Energy bounds for the spin-1 Heisenberg–XX chain with correlated random bonds

An infinite chain has spins Sₙ of length 1 (ħ = 1). A bond of type A adds 0.75 Sₙ·Sₙ₊₁ to H, and one of type B adds SˣₙSˣₙ₊₁ + SʸₙSʸₙ₊₁. The letters form a Markov chain: A follows A with probability 1/2, and follows B with probability 1. Bound the ground-state energy per site, e.

Bounds are rounded outwards (lower ones down, upper ones up). Gaps and percentages come from the printed numbers.

A and B have frequencies 2/3 and 1/3. Share each term equally among the windows of three spins that hold it. H is the sum of the windows' operators, so e is at least the mean of their lowest levels.

bonds | frequency | operator | lowest level
AA | 1/3 | 0.375 S₁·S₂ + 0.375 S₂·S₃ | −1.125
AB | 1/3 | 0.375 S₁·S₂ + 0.5 (Sˣ₂Sˣ₃ + Sʸ₂Sʸ₃) | −1.1807
BA | 1/3 | 0.5 (Sˣ₁Sˣ₂ + Sʸ₁Sʸ₂) + 0.375 S₂·S₃ | −1.1807

So e ≥ −1.1622.

On four spins equal shares give −1.1553. Shares may depend on the word, if they still add up along the chain. These optimized and rounded ones do better:

bonds | frequency | operator | lowest level
AAA | 1/6 | 0.2 S₁·S₂ + 0.4 S₂·S₃ + 0.15 S₃·S₄ | −1.1264
AAB | 1/6 | 0.2 S₁·S₂ + 0.3 S₂·S₃ + 0.1 (Sˣ₃Sˣ₄ + Sʸ₃Sʸ₄) | −0.8588
ABA | 1/3 | 0.3 S₁·S₂ + 0.8 (Sˣ₂Sˣ₃ + Sʸ₂Sʸ₃) + 0.25 S₃·S₄ | −1.7225
BAA | 1/6 | 0.1 (Sˣ₁Sˣ₂ + Sʸ₁Sʸ₂) + 0.3 S₂·S₃ + 0.15 S₃·S₄ | −0.7888
BAB | 1/6 | 0.1 (Sˣ₁Sˣ₂ + Sʸ₁Sʸ₂) + 0.2 S₂·S₃ + 0.1 (Sˣ₃Sˣ₄ + Sʸ₃Sʸ₄) | −0.5346

So e ≥ −1.1256.

On five spins equal shares give −1.1140. These optimized and rounded ones do better:

bonds | frequency | operator | lowest level
AAAA | 1/12 | 0.1 S₁·S₂ + 0.3 S₂·S₃ + 0.25 S₃·S₄ + 0.1 S₄·S₅ | −1.0810
AAAB | 1/12 | 0.1 S₁·S₂ + 0.25 S₂·S₃ + 0.2 S₃·S₄ + 0.1 (Sˣ₄Sˣ₅ + Sʸ₄Sʸ₅) | −0.9086
AABA | 1/6 | 0.15 S₁·S₂ + 0.3 S₂·S₃ + 0.4 (Sˣ₃Sˣ₄ + Sʸ₃Sʸ₄) + 0.15 S₄·S₅ | −1.3063
ABAA | 1/6 | 0.15 S₁·S₂ + 0.4 (Sˣ₂Sˣ₃ + Sʸ₂Sʸ₃) + 0.3 S₃·S₄ + 0.15 S₄·S₅ | −1.3063
ABAB | 1/6 | 0.15 S₁·S₂ + 0.4 (Sˣ₂Sˣ₃ + Sʸ₂Sʸ₃) + 0.25 S₃·S₄ + 0.1 (Sˣ₄Sˣ₅ + Sʸ₄Sʸ₅) | −1.1384
BAAA | 1/12 | 0.1 (Sˣ₁Sˣ₂ + Sʸ₁Sʸ₂) + 0.2 S₂·S₃ + 0.2 S₃·S₄ + 0.1 S₄·S₅ | −0.8364
BAAB | 1/12 | 0.1 (Sˣ₁Sˣ₂ + Sʸ₁Sʸ₂) + 0.15 S₂·S₃ + 0.15 S₃·S₄ + 0.1 (Sˣ₄Sˣ₅ + Sʸ₄Sʸ₅) | −0.6582
BABA | 1/6 | 0.1 (Sˣ₁Sˣ₂ + Sʸ₁Sʸ₂) + 0.2 S₂·S₃ + 0.4 (Sˣ₃Sˣ₄ + Sʸ₃Sʸ₄) + 0.15 S₄·S₅ | −1.0647

So e ≥ −1.0930.

From above, cut the chain into blocks in symmetrized ground states, so that cut bonds average to zero. For example, open blocks have ground energies −1.500 for A, −1.414 for B, −3.484 for AAA, −3.434 for AAB, −3.495 for ABA and −3.451 for BAB. Cuts chosen from left to right, each after seeing the bonds of the longest allowed block and the next bond, give e ≤ −0.735 for blocks of up to 2 spins, −0.866 for 4, −0.921 for 6 and −0.951 for 8.

In the optimized lower bounds below, each window may pass to the next any operator on their common spins, which can beat the shares printed above. A gap is the distance to −0.951, as a fraction of |e| ≈ 0.951.

spins | words | equal shares | gap | optimized | gap | time
3 | 3 | −1.1622 | 22% | −1.143 | 20% | 0.3 s
4 | 5 | −1.1553 | 21% | −1.119 | 18% | 0.9 s
5 | 8 | −1.1140 | 17% | −1.085 | 14% | 9 s

Hence −1.085 ≤ e ≤ −0.951. The lower bound comes from the optimized windows of five spins in this table, by a separate certificate that is not printed. As an uncertified estimate, a matrix-product state on a typical sample of 1500 bonds has −1.051 per site, which suggests that roughly 75% of this gap is the upper bound's.